Counting the bound states of a Hulthén potential with exponential terms

A particle in three dimensions has H = −∇² + V with V = −4/(e^r − 1) + 2e^(−r) + 2e^(−2r) (ħ²/2m = 1). How many levels E₀ < E₁ < … lie below the continuum among s states? Also enclose the highest of them.

Bounds are rounded outwards (lower ones down, upper ones up). Gaps and percentages come from the rounded numbers as printed.

All levels below are those among s states. On u = rψ, with u(0) = 0, H acts as −u″ + Vu. Put z = 1 − e^(−r) ∈ (0, 1), so that z′ = 1 − z and V = −4/z + 8 − 6z + 2z². The continuum starts at 0, which is also the min–max value of any level that doesn't exist.

The Hulthén potential V₀ = −4/z has levels eₙ = −(4 + (n + 1)²)²/(2n + 2)² while (n + 1)² < 4, and a continuum from −4. Since
  V − V₀ − 4 = 4 − 6z + 2z² = (1 − z)(4 − 2z) ≥ 0
min–max gives E₁ ≥ −4 + 4 = 0. So there is at most one level among s states.

The state u = z e^(−ar) has ⟨zⁿ⁺¹⟩/⟨zⁿ⟩ = (n + 3)/(2a + n + 3), and kinetic energy a(a + 1). So ⟨H⟩ = a(a + 1) − 4(a + 1) + 8 − 18/(2a + 3) + 12/((a + 2)(2a + 3)), which has a minimum near a = 1.10, and a = 1 gives E₀ ≤ 2 − 8 + 8 − 18/5 + 4/5 = −4/5 = −0.8. That is below 0, so the count among s states is exactly one.

For real W(r), integrating ‖u′ + Wu‖² by parts gives H = A†A + U, with A = d/dr + W and U = V + W′ − W² (it is enough to treat u that vanish near r = 0). As A†A ≥ 0, E₀ ≥ inf U, and a number lies under U if the difference can be written with no negative term. With W = a/z + b, U = −(a² + a)/z² + (−2ab + a − 4)/z + 8 − b² − 6z + 2z², and inf U is largest near a = −0.871 and b = 2.00. For W = 2 − 17/(20z),
  W′ = 17/(20z²) − 17/(20z) and W² = 289/(400z²) − 17/(5z) + 4
  U = 51/(400z²) − 29/(20z) + 4 − 6z + 2z²
  z²(U + 529/400) = 51/400 − 29z/20 + 2129z²/400 − 6z³ + 2z⁴ = (1 − z)[(z − 1/5)²(251/80 − 2z) + 1/500 + z/80 + z²/16] ≥ 0
so E₀ ≥ −529/400 > −1.323.

So −1.323 ≤ E₀ ≤ −0.800, a gap of 64% of its binding energy. Numerically (uncertified) E₀ ≈ −0.8201. On the same scale the lower bound misses it by 61%, and the upper by 2.5%.